The best shape of cluster for the periodic Anderson model on the square lattice of coupled ladders at n = 2

Spin-½ electrons move on an infinite two-dimensional lattice with sites A and B in each cell. Each site i also has a second orbital, labelled i′. Each cell's bonds, with the far end's cell offset in brackets, are of three types:
  α (in ladders): A–B, with t = 1
  β (in ladders): A–A(0,1), B–B(0,1), with t = 1
  γ (between ladders): B–A(1,0), with t = 0.5
Each site has four bonds.

  H = −Σ_bonds t T_ij + Σ_sites [U₂ d_i′ − v T_ii′],

with T_ij = Σ_σ (c†_iσ c_jσ + h.c.), n_i = n_i↑ + n_i↓ and d_i = n_i↑ n_i↓. Here U₂ = 6 and v = 0.75. There are n = 2 electrons per site, or 4 per cell, and e is the ground-state energy per site.

Which of these clusters of four sites gives the highest lower bound on e? Sites are named by position, so B10 is site B of cell (1,0).
  (a) A00 B00 A01 A10
  (b) A01 B01 A10 A11
  (c) A00 B00 B01 A11
  (d) A00 B00 B01 A10

Bounds are rounded outwards (lower ones down, upper ones up). Gaps come from the printed numbers.

Averaging a ground state over the lattice's symmetries keeps its energy and gives equivalent terms equal means. All sites are equivalent. So if a cluster operator h has the same total coefficient, for each type of term, as one cell of H − μ Σ (n_i + n_i′), then 2e − 4μ = ⟨h⟩, which is at least the lowest level λ of h over all sectors of particle number and Sᶻ. Each bound has its own best μ, and a cluster's means refer to a mixture of the lowest states of h with the right density. A cell has one α bond, two β bonds and one γ bond, so with the sites numbered as listed, equal weights are:
cluster | bonds | shape | weight of a bond (α, β, γ) | of a site
(a) | α 12, β 13, γ 24 | path | 1, 2, 1 | 1/2
(b) | α 12, β 34, γ 24 | path | 1, 2, 1 | 1/2
(c) | α 12, β 23, γ 34 | path | 1, 2, 1 | 1/2
(d) | α 12, β 23, γ 24 | star | 1, 2, 1 | 1/2

Upper bounds come from trial states. Uncorrelated sites, filled at random so as to minimize just the on-site terms, have energy about −1.1423. A Hartree–Fock state in a doubled cell (local spins up to 0.39 per orbital, hardly any net spin) gives e ≤ −1.8138. Separate strips holding 3/4 of the bonds, in matrix-product states of bond dimension 120, give e ≤ −1.8263. A gap is the distance from a lower bound to −1.8263, relative to the energy −1.1423 + 1.8263 = 0.6840 gained over the uncorrelated sites.

Each bound is at its best μ. N lists the particle numbers in one optimal mixture, with uncertified probabilities.
cluster | equal weights | optimized weights | gap | N | seconds
(a) | −2.9662 | −2.8649 | 152% | 8 (0.996), others (0.004) | 32
(b) | −3.1977 | −3.1795 | 198% | 8 | 26
(c) | −2.9062 | −2.6903 | 126% | 8 (0.99), others (0.01) | 34
(d) | −2.8884 | −2.5434 | 105% | 7 (0.323), 8 (0.359), 9 (0.314), others (0.004) | 330

Cluster (d) is best either way. Reweighting helps (d) most, by 0.3450.

The weights of (b), at μ = 1.52, round to
  h = −0.12 T_11′ − 0.37 T_22′ − 0.48 T_33′ − 0.53 T_44′ − T_12 − 2 T_34 − 0.5 T_24 + 0.26 d_1′ + 3.49 d_2′ + 3.91 d_3′ + 4.34 d_4′ − 0.66 n_1 − 0.68 n_2 − 0.84 n_3 − 0.86 n_4 − 0.21 n_1′ − 1.03 n_2′ − 0.87 n_3′ − 0.93 n_4′.
With 0, 1, 2, … electrons the lowest levels are about 0.00, −3.04, −6.07, −7.82, −9.56, −10.54, −11.46, −12.21, −12.439, −12.417, −12.19, −11.77, −10.72, −9.28, −6.78, −3.66, −0.16. The proved minimum gives e ≥ [−12.4390 + 1.52 × 4]/2 = −3.1795.

The weights of (c), at μ = 0.68, round to
  h = −0.03 T_11′ − 0.86 T_22′ − 0.6 T_33′ − 0.01 T_44′ − T_12 − 2 T_23 − 0.5 T_34 + 0.14 d_1′ + 6.65 d_2′ + 5.21 d_3′ − 0.12 n_1 − 0.61 n_2 − 0.5 n_3 − 0.13 n_4 − 0.02 n_1′ − 0.62 n_2′ − 0.72 n_3′.
The levels are about 0.00, −3.02, −6.03, −6.94, −7.58, −7.84, −8.076, −8.098, −8.101, −8.100, −8.081, −7.97, −7.83, −6.29, −4.17, 0.41, 6.56. The proved minimum gives e ≥ [−8.1012 + 0.68 × 4]/2 = −2.6906. A separate certificate, not shown, has less rounded coefficients, and its own minimum over all particle numbers gives −2.6903.

For (d), at μ = 0.45, h is the sum over rows of the coefficient times the average of the operators.
operators | equal share | mean at equal shares (uncertified) | optimized coefficient, rounded
T_ii′, total −1.5:
  T_11′ | 1/4 | 1.42 | 0
  T_22′ | 1/4 | 0.27 | −1.28
  T_33′ | 1/4 | 0.41 | −0.22
  T_44′ | 1/4 | 1.57 | 0
d_i′, total 12:
  d_1′ | 1/4 | 0.01 | 0
  d_2′ | 1/4 | 0.003 | 9.73
  d_3′ | 1/4 | 0.01 | 2.27
  d_4′ | 1/4 | 0.01 | 0
n_i, total −0.9:
  n_1 | 1/4 | 1.37 | 0
  n_2 | 1/4 | 1.01 | −0.66
  n_3 | 1/4 | 1.12 | −0.24
  n_4 | 1/4 | 1.43 | 0
n_i′, total −0.9:
  n_1′ | 1/4 | 0.59 | 0
  n_2′ | 1/4 | 0.98 | −0.53
  n_3′ | 1/4 | 0.93 | −0.37
  n_4′ | 1/4 | 0.56 | 0
The terms that leave no choice add −T_12 − 2 T_23 − 0.5 T_24.
The levels are about 0.00, −3.10, −6.15, −6.60, −6.840, −6.887, −6.887, −6.887, −6.887, −6.887, −6.887, −6.887, −6.886, −5.41, −3.49, −0.97, 8.40. The proved minimum gives e ≥ [−6.8868 + 0.45 × 4]/2 = −2.5434. Equal weights let ⟨T_44′⟩ exceed ⟨T_22′⟩ by 1.30, and the optimum brings both to about 0.62.

The gap 0.7171 of (d) splits among the terms of H by the difference of their uncertified means:
term | coefficient per site | mean in the bound | in the best trial state | part of the gap
T_ii′ | −0.75 | 0.6226 | 1.0347 | −0.3091
T_ij on α bonds | −0.5 | 0.8842 | 0.7064 | 0.0889
T_ij on β bonds | −1 | 1.5620 | 0.7563 | 0.8057
T_ij on γ bonds | −0.25 | 0.4421 | 0.0000 | 0.1105
d_i′ | 6 | 0.0064 | 0.0099 | 0.0210
These approximate parts add up to 0.7170.

Two shapes can share H, each adding its own λ. Pairing (d) with (c) gains nothing at this precision. No other pair was tried.

Result: −2.5434 ≤ e ≤ −1.8263, a gap of 105%. The lower bound comes from cluster (d), as worked above. The best mean-field energy found, −1.8138, is too high by 0.0125 to 0.7296.

With U₂ set to zero, the optimized bounds become (a) −3.0823, (b) −3.3912, (c) −2.9155 and (d) −2.7387, so the lead is unchanged.